Blume–Capel model on the hcp lattice, with J₁, J₁′, J₃ and D

The infinite hcp lattice consists of the integer points (x, y, z) with x − y ≡ 0 mod 3 for even z and x − y ≡ 1 mod 3 for odd z, with metric R² = x² + xy + y² + 2z². Each site has a spin S = 0 or ±1, and H = Σ J SᵢSⱼ + Σ D Sᵢ², counting each pair once, with couplings labelled by symmetry class.

class | R² | example | pairs per site
1 | 3 | (0,0,0) to (1,1,0), Δz = 0 | 3
1′ | 3 | (0,0,0) to (1,0,1), Δz = ±1 | 3
3 | 8 | (0,0,0) to (0,0,2) | 1

Bound the ground-state energy per site, E₀, for (J₁, J₁′, J₃, D) = (3, −1, 1, 6), (3, 1, −1, 5), (3, 2, 1, 5), (3, 2, 1, 1), (4, −4, 3, 3), (−4, 1, 2, 4) and (4, 1, 3, −1).

With spatial averages Q = ⟨S²⟩ and C = ⟨SᵢSⱼ⟩, the energy per site is E = 3J₁C₁ + 3J₁′C₁′ + J₃C₃ + DQ. An inequality that holds in every state of a small cluster can be averaged over all the cluster's symmetry images. That makes it a linear constraint on these moments in any configuration, periodic or not. Below, a, b, c, … are the values on a cluster's sites, in order, and brackets give the classes of their pairs. Each step adds a constraint that the last optimum violates, and minimizes E again. The steps were picked from a wider search, with the final certificate known.

For (3, −1, 1, 6), E = 6Q + 9C₁ − 3C₁′ + C₃. Term by term, E ≥ −13 at the moments (Q, C₁, C₁′, C₃) = (0, −1, 1, −1).
On the pair a (0,0,0), b (1,0,1) [in class 1′], the integer N = a−b has ⟨N⟩ = 0 and ⟨N²⟩ = 2Q − 2C₁′, so N(N−1) ≥ 0 gives L₁ = Q − C₁′ ≥ 0. It was −1 at the last optimum; now linear programming gives E ≥ −10 at (0, −1, 0, −1).
On (0,0,0), (1,1,0) [in class 1], a² + b² + 2ab ≥ 0 in all 3² states, so L₂ = Q + C₁ ≥ 0. It was −1; now E ≥ −7 at (1, −1, 1, −1).
On the equilateral triangle a (0,0,0), b (1,1,0), c (1,0,1) [ab in class 1; ac, bc in 1′], (a+b−2c)(a+b−2c−1) ≥ 0 gives L₃ = 3Q + C₁ − 4C₁′ ≥ 0. It was −2; now E ≥ −11/2 at (1, −1, 1/2, −1).
On (0,0,0), (1,1,0), (−1,2,0) [all pairs in class 1], a² + b² + c² + 2ab + 2ac + 2bc ≥ 0 in all 3³ states, so L₄ = Q + 2C₁ ≥ 0. It was −1; now E ≥ −11/8 at (1, −1/2, 5/8, −1).
On the tetrahedron a (1,0,−1), b (0,0,0), c (1,1,0), d (1,0,1) [bc in 1; ab, ac, bd, cd in 1′; ad in 3], N = b+c−a−d has ⟨N⟩ = 0 and ⟨N²⟩ = 4Q + 2C₁ − 8C₁′ + 2C₃, so N(N−1) ≥ 0 gives L₅ = 2Q + C₁ − 4C₁′ + C₃ ≥ 0. It was −2; now E ≥ −1/4 at (0, 0, −1/4, −1).
On (0,0,0), (0,0,2) [in class 3], a² + b² + 2ab ≥ 0 in all 3² states, so L₆ = Q + C₃ ≥ 0. It was −1; now E ≥ 0 at (0, 0, 0, 0).
The certificate is E = (33/8)L₄ + (3/4)L₅ + (1/4)L₆ + (1/8)Q, in which no term is negative. From above, a search of periodic cells suggests S = 0 everywhere. Per cell SᵢSⱼ sums to 0 over 6, 0 over 6 and 0 over 2 pairs, which matches the optimum, so E₀ = 0.
Relative to the ordering energy (a uniformly random configuration’s energy minus this one’s), 4, the gap went 325%, 250%, 175%, 138%, 34%, 6.3%, 0, and dropping one constraint reopens it to 100% (L₄), 34% (L₅) or 6.3% (L₆). For general couplings the multipliers are (12J₁ + 3J₁′)/8 on L₄, −3J₁′/4 on L₅, (3J₁′ + 4J₃)/4 on L₆ and (3J₁′ + 8D − 12J₁ − 8J₃)/8 on Q. Varying J₁′ alone, the proof holds for −4/3 ≤ J₁′ ≤ 0.

For (3, 1, −1, 5), E = 5Q + 9C₁ + 3C₁′ − C₃. With L₁ to L₆, E ≥ −4 at (0, 0, −1, 1).
On the sites of L₆, (a−b)(a−b−1) ≥ 0 gives L₇ = Q − C₃ ≥ 0. It was −1; now E ≥ −7/2 at (1, −1/2, −1, 1).
On the sites of L₃, a² + b² + 2c² + 2ab + 3ac + 3bc ≥ 0 in all 3³ states, so L₈ = 2Q + C₁ + 3C₁′ ≥ 0. It was −3/2; now E ≥ −2 at (1, −1/2, −1/2, 1).
On the sites of L₄, ab + ac + bc ≥ −1 in all 3³ states, so L₉ = 1 + 3C₁ ≥ 0. It was −1/2; now E ≥ −4/3 at (2/3, −1/3, −1/3, 2/3).
On the regular tetrahedron a (2,−1,0), b (0,0,0), c (1,1,0), d (1,0,1) [ab, ac, bc in 1; ad, bd, cd in 1′], a² + b² + c² + 2ab + 2ac + ad + 2bc + bd + cd ≥ 0 in all 3⁴ states, so L₁₀ = Q + 2C₁ + C₁′ ≥ 0. It was −1/3; now E ≥ −1/3 at (2/3, −1/3, 0, 2/3).
The certificate is E + 1/3 = L₄ + L₇ + (1/3)L₉ + 3L₁₀. Take S = −1 where 2x + 3z ≡ 0, 1 mod 6; S = +1 for 2, 5; otherwise S = 0 (6-site cell). Per cell SᵢSⱼ sums to −6 over 18, 0 over 18 and 4 over 6 pairs, which matches the optimum, so E₀ = −1/3.
Relative to the ordering energy, 10/3 + 1/3 = 11/3, the gap went 100%, 86%, 45%, 27%, 0, and dropping one constraint reopens it to 6.5% (L₄), 18% (L₇), 4.5% (L₉) or 27% (L₁₀). As Q = 2/3 + L₄ − (2/3)L₉, any configuration within ε of E₀ has 2/3 − 2ε ≤ Q ≤ 2/3 + ε.

For (3, 2, 1, 5), E = 5Q + 9C₁ + 6C₁′ + C₃. With L₁ to L₁₀, E ≥ −7/5 at (1, −1/5, −3/5, −1).
On the triangular bipyramid a (1,0,−1), b (2,−1,0), c (0,0,0), d (1,1,0), e (1,0,1), add these lines, whose means follow the arrows:
  3(a² + e²) + 2(b² + c² + d²) → 12Q
  4(bc + bd + cd) → 12C₁
  5(ab + ac + ad + be + ce + de) → 30C₁′
  6ae → 6C₃
Over 3⁵ states the least sum is 0, so L₁₁ = 2Q + 2C₁ + 5C₁′ + C₃ ≥ 0. It was −12/5; now E ≥ −1/3 at (2/3, −1/3, 0, −2/3).
The certificate is E + 1/3 = 2L₄ + (1/3)L₉ + L₁₀ + L₁₁. Take S = −1 where 4x + 3z ≡ 0, 2, 9, 11 mod 12; S = +1 for 3, 5, 6, 8; otherwise S = 0 (12-site cell). Per cell SᵢSⱼ sums to −12 over 36, 0 over 36 and −8 over 12 pairs, which matches the optimum, so E₀ = −1/3.
Relative to the ordering energy, 10/3 + 1/3 = 11/3, the gap went 29%, 0, and dropping one constraint reopens it to 4.5% (L₉), 7.3% (L₁₀) or 29% (L₁₁). Dropping just L₄ costs nothing. The simpler choice of S = 0 everywhere has moments (0, 0, 0, 0), so the certificate's nonzero term is L₉ = 1, and it lies (1/3)·1 = 1/3 above the lower bound.

For (3, 2, 1, 1), E = Q + 9C₁ + 6C₁′ + C₃. With L₁ to L₁₁, E ≥ −11/3 at (1, −1/3, −1/3, 1/3).
On the sites of L₁₁, add:
  2(b² + c² + d²) + a² + e² → 8Q
  4(bc + bd + cd) → 12C₁
  3(ab + ac + ad + be + ce + de) → 18C₁′
  2ae → 2C₃
Over 3⁵ states the least sum is 0, so L₁₂ = 4Q + 6C₁ + 9C₁′ + C₃ ≥ 0. It was −2/3; now E ≥ −7/2 at (1, −1/3, −1/6, −1/2).
On the sites of L₁₁, add:
  bc + bd + cd → 3C₁
  ab + ac + ad + be + ce + de → 6C₁′
  ae → C₃
Over 3⁵ states the least sum is −2, so L₁₃ = 2 + 3C₁ + 6C₁′ + C₃ ≥ 0. It was −1/2; now E ≥ −16/5 at (4/5, −1/3, −1/15, −3/5).
The certificate is E + 16/5 = 2L₉ + (3/10)L₁₁ + (1/10)L₁₂ + (3/5)L₁₃. Take S = 0 where 2x − z ≡ 0 mod 5; S = −1 for 3, 4; otherwise S = +1 (10-site cell). Per cell SᵢSⱼ sums to −10 over 30, −2 over 30 and −6 over 10 pairs, which matches the optimum, so E₀ = −16/5.
Relative to the ordering energy, 2/3 + 16/5 = 58/15, the gap went 12%, 7.8%, 0, and dropping one constraint reopens it to 21% (L₉), 0.57% (L₁₁), 0.57% (L₁₂) or 7.8% (L₁₃). For general couplings the multipliers are J₁ − J₁′ + J₃ on L₉, (24J₃ + 3D − 12J₁′)/10 on L₁₁, (6J₁′ − 12J₃ + D)/10 on L₁₂ and (3J₁′ − J₃ − 2D)/5 on L₁₃. Varying D alone, the proof holds for 0 ≤ D ≤ 5/2. Below 0 the structure is beaten by S = −1 where x + y ≡ 0 mod 2; otherwise S = +1 (4-site cell), with moments (1, −1/3, −1/3, 1). Above 5/2 it is beaten by S = −1 where 4x + 3z ≡ 0, 2, 9, 11 mod 12; S = +1 for 3, 5, 6, 8; otherwise S = 0 (12-site cell), with moments (2/3, −1/3, 0, −2/3).

For (4, −4, 3, 3), E = 3Q + 12C₁ − 12C₁′ + 3C₃. With L₁ to L₁₃, E ≥ −6 at (1, −1/3, 2/3, 1).
On the sites of L₁₁, add:
  3(a² + e²) + 2(b² + c² + d²) → 12Q
  4(bc + bd + cd) → 12C₁
  −5(ab + ac + ad + be + ce + de) → −30C₁′
  6ae → 6C₃
Over 3⁵ states the least sum is 0, so L₁₄ = 2Q + 2C₁ − 5C₁′ + C₃ ≥ 0. It was −1; now E ≥ −24/5 at (1, −1/3, 1/15, −1).
On the sites of L₁₁, add:
  2(a² + e²) → 4Q
  bc + bd + cd → 3C₁
  −2(ab + ac + ad + be + ce + de) → −12C₁′
  4ae → 4C₃
Over 3⁵ states the least sum is −1, so L₁₅ = 1 + 4Q + 3C₁ − 12C₁′ + 4C₃ ≥ 0. It was −4/5; now E ≥ −9/2 at (1, −1/3, 1/6, −1/2).
On the sites of L₁₁, add:
  bc + bd + cd → 3C₁
  −(ab + ac + ad + be + ce + de) → −6C₁′
  ae → C₃
Over 3⁵ states the least sum is −2, so L₁₆ = 2 + 3C₁ − 6C₁′ + C₃ ≥ 0. It was −1/2; now E ≥ −21/5 at (4/5, −1/3, 1/15, −3/5).
The certificate is E + 21/5 = (51/20)L₉ + (3/5)L₁₄ + (9/20)L₁₅ + (3/5)L₁₆. Take S = 0 where 2x − z ≡ 0, 5 mod 10; S = −1 for 2, 3, 6, 9; otherwise S = +1 (10-site cell). Per cell SᵢSⱼ sums to −10 over 30, 2 over 30 and −6 over 10 pairs, which matches the optimum, so E₀ = −21/5.
Relative to the ordering energy, 2 + 21/5 = 31/5, the gap went 29%, 9.7%, 4.8%, 0, and dropping one constraint reopens it to 9.1% (L₉), 2.2% (L₁₄), 2.6% (L₁₅) or 4.8% (L₁₆). The simpler choice of S = −1 where 2x + 2y + z ≡ 0, 3 mod 4; otherwise S = +1 (4-site cell) has moments (1, −1/3, 0, −1), so the certificate's nonzero term is L₁₄ = 1/3, and it lies (3/5)·(1/3) = 1/5 above the lower bound.

For (−4, 1, 2, 4), E = 4Q − 12C₁ + 3C₁′ + 2C₃. With L₁ to L₁₆, E ≥ −13 at (0, 1, −1/3, 0).
On the sites of L₂, (b−a)(b−a−1) ≥ 0 gives L₁₇ = Q − C₁ ≥ 0. It was −1; now E ≥ −59/5 at (1, 1, −3/5, −1).
On (0,0,0), (1,0,1), (0,0,2) [ab, bc in 1′; ac in 3], ab + ac + bc ≥ −1 in all 3³ states, so L₁₈ = 1 + 2C₁′ + C₃ ≥ 0. It was −6/5; now E ≥ −10 at (1, 1, 0, −1).
The certificate is E + 10 = (1/2)L₆ + (7/2)L₁₇ + (3/2)L₁₈ + (17/2)(1 − C₁). Take S = −1 where z ≡ 0, 3 mod 4; otherwise S = +1 (4-site cell). Per cell SᵢSⱼ sums to 12 over 12, 0 over 12 and −4 over 4 pairs, which matches the optimum, so E₀ = −10.
Relative to the ordering energy, 8/3 + 10 = 38/3, the gap went 24%, 14%, 0, and dropping one constraint reopens it to 24% (L₁₇) or 14% (L₁₈). Dropping just L₆ costs nothing. As C₃ = −1 + L₆ − L₁₇ + (1 − C₁), and C₃ ≥ −1 always, any configuration within ε of E₀ has −1 ≤ C₃ ≤ −1 + 2ε.

For (4, 1, 3, −1), E = −Q + 12C₁ + 3C₁′ + 3C₃. With L₁ to L₁₈, E ≥ −8 at (1, −1/3, 0, −1).
The certificate is E + 8 = (7/2)L₉ + (1/2)L₁₃ + (1 − Q) + (5/2)(1 + C₃). Take S = −1 where 2x + 2y + z ≡ 0, 3 mod 4; otherwise S = +1 (4-site cell). Per cell SᵢSⱼ sums to −4 over 12, 0 over 12 and −4 over 4 pairs, which matches the optimum, so E₀ = −8.
Relative to the ordering energy, −2/3 + 8 = 22/3, dropping one constraint reopens the gap to 6.8% (L₉). Dropping just L₁₃ costs nothing. For general couplings the multipliers are (2J₁ − J₁′)/2 on L₉, J₁′/2 on L₁₃, −D on (1 − Q) and (2J₃ − J₁′)/2 on (1 + C₃). Varying J₃ alone, the proof holds for J₃ ≥ 1/2. Below 1/2 the structure is beaten by S = −1 where x + y ≡ 0 mod 2; otherwise S = +1 (4-site cell), with moments (1, −1/3, −1/3, 1).

The searches whose results were kept took 0.5 s.